The second light-hole miniband of a GaAs/AlGaAs superlattice with six layers in 29 nm

At zero in-plane momentum, a light hole's envelope u(z) has H = −(d/dz) p (d/dz) + V, with p = (38.1/m) meV nm² for a relative mass m. These model layers repeat without end:

layer | material | d (nm) | V (meV) | m
1 | Al0.4Ga0.6As | 2.5 | 200 | 0.13
2 | GaAs | 8 | 0 | 0.09
3 | Al0.4Ga0.6As | 1.5 | 200 | 0.13
4 | GaAs | 6 | 0 | 0.09
5 | Al0.4Ga0.6As | 3 | 200 | 0.13
6 | GaAs | 8 | 0 | 0.09

Enclose miniband 2 for all Bloch vectors, in meV.

All bounds are rounded outwards (lower ones down, upper ones up). Widths, gaps and percentages come from the printed bounds.

A free (Neumann) cut lets u jump, so it can only lower the levels. A hard (Dirichlet) one forces u = 0, and can only raise them. Neither leaves any dependence on the Bloch vector. Cutting all six interfaces leaves boxes with levels V + p(jπ/d)², from j = 0 if free and j = 1 if hard. Here p ≈ 293.1, 423.3, 293.1, 423.3, 293.1, 423.3 and pπ²/d² ≈ 462.8, 65.28, 1286, 116.1, 321.4, 65.28. Rounded outwards, the free levels start 0, 0, 0 and the hard ones 66, 66, 117.

Cutting through the middles of layers 1, 3 and 5 leaves three wells.

between layers | lowest free levels ≥ | lowest hard levels ≤
1 and 3 | 23.9, 102.1 | 39.5, 159.3
3 and 5 | 34.7 | 59.1
5 and 1 | 27.4, 108.6 | 35.8, 144.8

Sorted, these put miniband 2 in [27.4, 39.5] and miniband 3 above 34.7, which doesn't separate them.

Each level is certified by a count. A layer's solution with end values u and w gives ⟨H − E⟩ = a(u² + w²) − 2buw, where q = √(|E − V|/p), a = pq cot qd and b = pq/sin qd (hyperbolic if E < V). Adding these forms gives an exact Schur complement, a cyclic matrix in which neighbouring interfaces couple by −b (the last by +b if u is antiperiodic). So the levels below E number Σ ⌊qd/π⌋, over layers with E > V, plus that matrix's negative pivots (Wittrick–Williams).

By Floquet theory the bottom of miniband 2 is the second antiperiodic level. At E = 31.5, with p and q unrounded in the later columns:

layer | E − V | q | qd | a | b
1 | −168.5 | 0.7582 | 1.896 | 232.49 | 68.31
2 | 31.5 | 0.2728 | 2.182 | −80.96 | 141.03
3 | −168.5 | 0.7582 | 1.137 | 273.16 | 158.85
4 | 31.5 | 0.2728 | 1.637 | −7.62 | 115.73
5 | −168.5 | 0.7582 | 2.275 | 226.97 | 46.19
6 | 31.5 | 0.2728 | 2.182 | −80.96 | 141.03

From the interface before layer 1, the diagonal is 151.53, 151.53, 192.20, 265.54, 219.35, 146.01 and the corner entry 141.03. These rounded entries have pivots 152, 121, 27.5, −653, 240, 0.56, of the same signs as the exact ones, so the count is 0 + 1 = 1 and the bottom is above 31.5.

The top of miniband 2 is the second periodic level. At E = 33.2:

layer | E − V | q | qd | a | b
1 | −166.8 | 0.7544 | 1.886 | 231.51 | 68.65
2 | 33.2 | 0.2800 | 2.240 | −93.84 | 151.20
3 | −166.8 | 0.7544 | 1.132 | 272.43 | 159.17
4 | 33.2 | 0.2800 | 1.680 | −13.03 | 119.27
5 | −166.8 | 0.7544 | 2.263 | 225.94 | 46.50
6 | 33.2 | 0.2800 | 2.240 | −93.84 | 151.20

From the interface before layer 1, the diagonal is 137.67, 137.67, 178.59, 259.40, 212.91, 132.10 and the corner entry −151.20. These rounded entries have pivots 138, 103, −42.4, 857, 196, −2.8, of the same signs as the exact ones, so the count is 0 + 2 = 2 and the top is below 33.2.

Bisecting on the same count gives the levels for each choice of cut:

cut at | bottom ≥ | top ≤ | excess over the last row's width | time
every interface | 0 | 66 | 3974% | –
every barrier | 27.4 | 39.5 | 647% | 0.3 s
middle of layer 1 only | 28.91 | 33.79 | 201% | 92 ms on average
middle of layer 2 only | 28.1 | 44.3 | 900% | –
middle of layer 3 only | 31.51 | 37.46 | 267% | –
middle of layer 4 only | 31.49 | 33.56 | 28% | –
middle of layer 5 only | 31.08 | 34.00 | 80% | –
middle of layer 6 only | 30.8 | 47.7 | 943% | –
no cut | 31.51 | 33.13 | – | 78 ms

The free cut in layer 1 loses about 2.6 at the bottom. Adding γu² just after it and subtracting γu² just before it changes nothing in the uncut crystal, but makes the bound 31.07 at γ = −210, 31.51 at γ = −420 and 31.06 at γ = −840 meV nm. These γ are chosen from the uncut crystal's edge state, as about half, once and twice its p(du/dz)/u ≈ −422 there.

With no cut, the bottom is also at most 31.52 and the top at least 33.12, so the width lies in [1.60, 1.62]. Miniband 1 ends in [27.89, 27.90], so the gap below lies in [3.61, 3.63]. Miniband 3 starts in [47.72, 47.73], so the gap above lies in [14.59, 14.61].